Inner projections for two charged anyons with statistics parameter 1/2 in a trap, with truncated Coulomb repulsion

Two anyons in a plane gain the phase exp(iπα), α = 1/2, on exchange, and their wavefunction vanishes at contact. They have H = ½(p₁² + p₂² + r₁² + r₂²) + V in oscillator units, with V = 10/(0.5 + r) at distance r. E is the lowest level with relative angular momentum −2 + α and an unexcited centre of mass.

Bounds are rounded outwards (lower ones down, upper ones up). Gaps come from the printed numbers.

Write the state as f(r) times the free r^(3/2) exp(−r²/4). On f, H = 7/2 + K + V, and means ⟨…⟩ have the weight r⁴ exp(−r²/2). Here Krᵏ = k rᵏ − k(k + 3) rᵏ⁻², so Kr² = −10 + 2r² and Kr³ = −18r + 3r³. Its levels are 0, 2, 4, 6, … ⟨Krᵏ⟩ = 0 and ⟨r⟩ = μ = (8/3)√(2/π) ≈ 2.127692 give ⟨r²⟩ = 5, ⟨r³⟩ = 6μ, ⟨r⁴⟩ = 35, ⟨r⁵⟩ = 48μ, ⟨r⁶⟩ = 315 and ⟨r⁷⟩ = 480μ.

Schwarz's inequality gives V ≥ |g⟩⟨g|/⟨g²/V⟩ for any g. Choosing g = (K − ε)f makes this weaker repulsion solvable: it lifts as many of K's levels above ε as the quadratic form G = ⟨fg⟩ + ⟨g²/V⟩ has negative directions. Try f = 1, with Kf = 0 and 1/V = (0.5 + r)/10:
⟨(0.5 + r)f²⟩ = ⟨1/2 + r⟩ = 1/2 + μ.
So G ≈ 0.26277ε² − ε, negative from 0 to 3.806. K's next level is 2, so this proves only E − 7/2 ≥ 2.

At ε = 3.598, two levels must be lifted:
f = 1 − 0.11r² − 0.013r³
g = −2.498 + 0.234r + 0.17578r² + 0.007774r³
⟨fg⟩ ≈ −0.6979
⟨g²/V⟩ ≈ 0.3737;
f = 1 + 0.53r² + 0.029r³
g = −8.898 − 0.522r − 0.84694r² − 0.017342r³
⟨fg⟩ ≈ ⟨−8.898 − 0.522r − 5.56288r² − 0.552044r³ − 0.4640162r⁴ − 0.03375252r⁵ − 0.000502918r⁶⟩ ≈ −64.7166
⟨g²/V⟩ ≈ ⟨3.95872 + 8.381916r + 1.696183r² + 1.594104r³ + 0.156053r⁴ + 0.07501r⁵ + 0.002952564r⁶ + 0.0000300745r⁷⟩ ≈ 64.7077.
G ≈ [[−0.3242, −0.00169], [−0.00169, −0.0089]] is negative definite, so E − 7/2 ≥ 3.598. Bazley's projection on 1, 2, 4, 8 and 16 of K's eigenfunctions gives 2.000, 3.59832, 3.598565, 3.598626 and 3.5986525.

Building f from the first n of 1, r², r³, …, with Rayleigh–Ritz in the same, encloses E − 7/2. Gaps are relative to V's shift of this level, about 3.60.
n | lower | upper | gap | time
2 | 3.5983 | 3.6002 | 0.053% | 7 ms
3 | 3.59844 | 3.59894 | 0.014% | 10 ms
4 | 3.598605 | 3.598696 | 0.0025% | 10 ms
6 | 3.5986538 | 3.5986614 | 0.00021% | 20 ms
8 | 3.59865880 | 3.59865962 | 2.3×10⁻⁵% | 30 ms
12 | 3.598659463 | 3.598659479 | 4.4×10⁻⁷% | 60 ms
So 7.098659463 ≤ E ≤ 7.098659479.